Is there a bond in the 13qπ state of CH⁶⁺?

An electron in ℝ³ has H = −½Δ − 6/r_A − 1/r_B in atomic units, with A and B fixed R apart. In ξ = (r_A+r_B)/R and η = (r_B−r_A)/R, the level that becomes 13q in the united atom, 13qπ, has axial angular momentum m = 1, no node in ξ and 11 nodes in η. With its energy E(R), does W = E + 6/R have a well, or dip under its limit at infinite R?

Bounds are rounded outwards (lower ones down, upper ones up), with the well's depth rounded down and distances after "good to" up. The percentage comes from the printed numbers.

The levels 2pπ, 3dπ, … differ only in η nodes and never cross. At large R the first 11 go to A's n = 2 to 11 and B's n = 2, so 13qπ ends at −1/8 on A (in a tie B's state is lower, as it feels the larger neighbour), with n = 12 and parabolic numbers n₁ = 0, n₂ = 10. There W ≈ −1/8 + 5/R − 30/R² − 914/R³ (uncertified), which repels at long range through the charges 1 and 5 of the fragments.

With E = −2p²/R², 2r_Ar_B(H−E) is the sum of X = −∂(ξ²−1)∂ + 1/(ξ²−1) + p²(ξ²−1) − 7Rξ on ξ > 1 and Y = −∂(1−η²)∂ + 1/(1−η²) + p²(1−η²) − 5Rη on |η| < 1. X's lowest eigenvalue α and Y's twelfth β grow with p and cancel at the level, so 13qπ lies above a trial energy exactly when α + β > 0 there. On Laguerre and Legendre series, X and Y are diagonal plus a sum of squares. Dropping the squares beyond a cut gives exact floors under α and β, and zeroing the coefficients beyond it gives ceilings.
An uncertified scan of the curve suggests three distances, and their energies the trial value W = −0.066, where p² = 3R + 0.033R²:
R = 55, p² ≈ 264.83: α ≥ −346.2 and β ≥ 346.4, so α + β ≥ 0.2.
R = 60, p² ≈ 298.80: α ≤ −377.6 and β ≤ 377.1, so α + β ≤ −0.5.
R = 65, p² ≈ 334.43: α ≥ −409.3 and β ≥ 409.6, so α + β ≥ 0.3.
So W is under −0.066 at 60 but above it at 55 and 65, and has a minimum between. Shorter cuts at N Laguerre and L Legendre terms show how many that takes:
N | L | W(55) ≥ | W(60) ≤ | W(65) ≥ | well? | time
3 | 19 | −0.15170 | −0.05356 | −0.24866 | undecided | 20 ms
3 | 21 | −0.12524 | −0.06097 | −0.18261 | undecided | 20 ms
3 | 24 | −0.06848 | −0.06552 | −0.11373 | undecided | 20 ms
3 | 27 | −0.06684 | −0.06643 | −0.06743 | undecided | 20 ms
4 | 30 | −0.06572 | −0.06653 | −0.06576 | yes | 20 ms
4 | 33 | −0.06572 | −0.06653 | −0.06572 | yes | 20 ms

Closer triples narrow it. W(59) is at least 2.6×10⁻⁵ under W(58) and 5.8×10⁻⁵ under W(60). W(58.8) is at least 1.2×10⁻⁶ under W(58.6) and 2.3×10⁻⁶ under W(59). W(58.76) is at least 2.9×10⁻⁸ under W(58.74) and 7.2×10⁻⁹ under W(58.78). So a minimum lies within 0.02 of 58.76, where W ≤ −0.06659.

Here are more enclosures along 13qπ. The kinetic energy T, and W's slope, which the virial theorem gives as −(W+T)/R from unrounded values, are uncertified.
R | E | W + 1/8 | T | slope
35 | [−0.1777, −0.1776] | [0.1187, 0.1189] | 0.231 | −0.0064
47 | [−0.1827, −0.1826] | [0.0699, 0.0701] | 0.157 | −0.0022
59 | [−0.1683, −0.1682] | [0.0583, 0.0585] | 0.0654 | 2.1×10⁻⁵
67.6 | [−0.1542, −0.1541] | [0.0595, 0.0597] | 0.0652 | 3.9×10⁻⁶
73 | [−0.1491, −0.1490] | [0.0580, 0.0582] | 0.100 | −0.00046
94 | [−0.1408, −0.1407] | [0.0480, 0.0482] | 0.117 | −0.00043
150 | [−0.1334, −0.1333] | [0.0316, 0.0317] | 0.123 | −0.00020

To cover the gaps between these points, note that the product RE falls as R grows, with slope −T. So a floor under E at R keeps W ≥ −0.0675 inwards as far as (RE + 6)/(−0.0675):
E(67.6) ≥ −0.1542 gives RW ≥ −4.42392, good to 65.6.
E(65.6) ≥ −0.1571 gives RW ≥ −4.30576, good to 63.8.
E(63.8) ≥ −0.16 gives RW ≥ −4.208, good to 62.4.
E(62.4) ≥ −0.1624 gives RW ≥ −4.13376, good to 61.3.
E(61.3) ≥ −0.1643 gives RW ≥ −4.07159, good to 60.32.
E(60.32) ≥ −0.16598 gives RW ≥ −4.0119136, good to 59.44.
E(59.44) ≥ −0.16753 gives RW ≥ −3.9579832, good to 58.64.
E(58.64) ≥ −0.16892 gives RW ≥ −3.9054688, good to 57.86.
E(57.86) ≥ −0.17026 gives RW ≥ −3.8512436, good to 57.06.
E(57.06) ≥ −0.1716 gives RW ≥ −3.791496, good to 56.18.
In all, 17 steps reach 0, the shortest 0.78 long at R = 58.6. W ≥ −0.0668 takes 38 steps (0.8 s). W ≥ −0.06663 takes 98 steps (3.3 s).

So the least W for R ≤ 67.6 is in [−0.06663, −0.06659], a gap of 3.5% of the depth 0.00115 that comes next. Leaving the well outwards costs at least 0.00115 hartree, as W(67.6) ≥ −0.06544. Its bottom is at least 0.058 above −1/8, so this well is only metastable.